Grand potential of free fermions on the square lattice at T = 1/2

The infinite square lattice has a site at each integer (r₁,r₂). Bonds join sites that differ by (1,0) or (0,1). Spinless fermions hop with the one-particle matrix h, whose elements are −1 on every bond, with site energies 2 measured from the chemical potential. With Boltzmann's constant 1, bound W = 1 − T ln 2 − Ω, where Ω is the grand potential per site.

Bounds are rounded outwards (lower ones down, upper ones up), and the gaps between them come from the printed numbers.

Over h's eigenvalues ε, Ω = ⟨ε⟩/2 − T⟨ln 2cosh(ε/2T)⟩. So W is the mean of g(x) = (1/2) ln cosh(√x) over the spectrum of x = h². As a sum of T ln(1 + x/ν²) over Matsubara frequencies ν, g has derivatives of alternating sign. The largest absolute row sum of h is 6, so x ≤ 36.

Summing the squares in a row of hᵏ gives the diagonal of h²ᵏ.
h²: 2² + 4×1² = 8; h⁴: 8² + 4×4² + 4×2² + 4×1² = 148; h⁶: 32² + 4×21² + 4×12² + 4×6² + 8×3² + 4×1² = 3584; h⁸: 148² + 4×104² + 4×72² + 4×40² + 8×24² + 4×8² + 4×6² + 8×4² + 4×1² = 97444.

For k = 0, 1, …, the moments mₖ = ⟨xᵏ⟩ begin 1, 8, 148, 3584, 97444, 2820448, 84917584, 2627289344. The means of (36 − x)xᵏ begin 28, 140, 1744, 31580, 687536, 16618544.

A Gauss, Radau or Lobatto rule replaces the spectrum by a few weighted nodes with the same moments up to order K, fixing none, one or both ends of x's range as nodes. The others are the roots of a polynomial that is orthogonal under the weight which vanishes at those ends. The rule integrates a Hermite interpolant of g, whose remainder has one sign, so rules with a node at 0 give lower bounds and the others upper bounds.
K = 1: Lobatto gives (7/9) g(0) + (2/9) g(36), so W ≥ 0.589.
   Gauss gives g(8), so W ≤ 1.070.
K = 2: Radau gives (21/37) g(0) + (16/37) g(37/2), so W ≥ 0.780.
   Radau gives (28/31) g(5) + (3/31) g(36) ≈ 0.702 + 0.257, so W ≤ 0.959.
K = 3: Lobatto gives (203/436) g(0) + 0.4774 g(436/35) + (47/824) g(36) ≈ 0 + 0.677 + 0.151, so W ≥ 0.828.
   Gauss, from the roots of 7x² − 200x + 564, gives 0.7828 g(3.172) + 0.2172 g(25.40) ≈ 0.437 + 0.472, so W ≤ 0.909.
K = 4: Radau, from the roots of 47x² − 1730x + 10949, gives 0.3713 g(0) + 0.4880 g(8.120) + 0.1407 g(28.69) ≈ 0 + 0.527 + 0.328, so W ≥ 0.855.
   Radau, from the roots of 203x² − 4445x + 9581, gives 0.7079 g(2.424) + 0.2560 g(19.47) + 0.03609 g(36) ≈ 0.321 + 0.476 + 0.096, so W ≤ 0.893.
K = 5: Lobatto, from the roots of 86229x² − 2573720x + 12610399, gives 0.3153 g(0) + 0.4871 g(6.179) + 0.1722 g(23.67) + 0.02542 g(36) ≈ 0 + 0.438 + 0.359 + 0.067, so W ≥ 0.864.
   Gauss, from the roots of 12195x³ − 568928x² + 6270865x − 9672456, gives 0.6272 g(1.836) + 0.2763 g(14.03) + 0.09654 g(30.79) ≈ 0.228 + 0.422 + 0.234, so W ≤ 0.884.

Gaps are relative to the last row's midpoint, W ≈ 0.875, and some odd K are skipped.
K | W ≥ | W ≤ | gap/W
6 | 0.8702 | 0.8800 | 1.1%
7 | 0.8724 | 0.8776 | 0.59%
8 | 0.8736 | 0.8765 | 0.33%
10 | 0.87457 | 0.87539 | 0.094%
12 | 0.87485 | 0.87510 | 0.029%
14 | 0.874938 | 0.875014 | 0.0087%
16 | 0.874964 | 0.874988 | 0.0027%
18 | 0.8749720 | 0.8749796 | 0.00087%
20 | 0.8749745 | 0.8749770 | 0.00029%
These rules and 20 exact moments took 0.2 s. The high-temperature series begins 2 − 37/6 + 1792/45 − 414137/1260 ≈ −293.0, with growing terms. At K = 8, knowing only x ≤ 72 gives W ≤ 0.8772, and having no ceiling W ≤ 0.8776, which multiply the gap by 1.2 and 1.4.

The derivatives of ½√x tanh(√x/2T) and of √x alternate too. At K = 20, the first gives the energy −0.126749 ≤ ⟨H − μN⟩ ≤ −0.126721 per site, hence for the entropy s = (⟨H − μN⟩ − Ω)/T, 0.189598 ≤ s ≤ 0.189660. The second gives −0.179 ≤ Ω ≤ −0.168 at T = 0.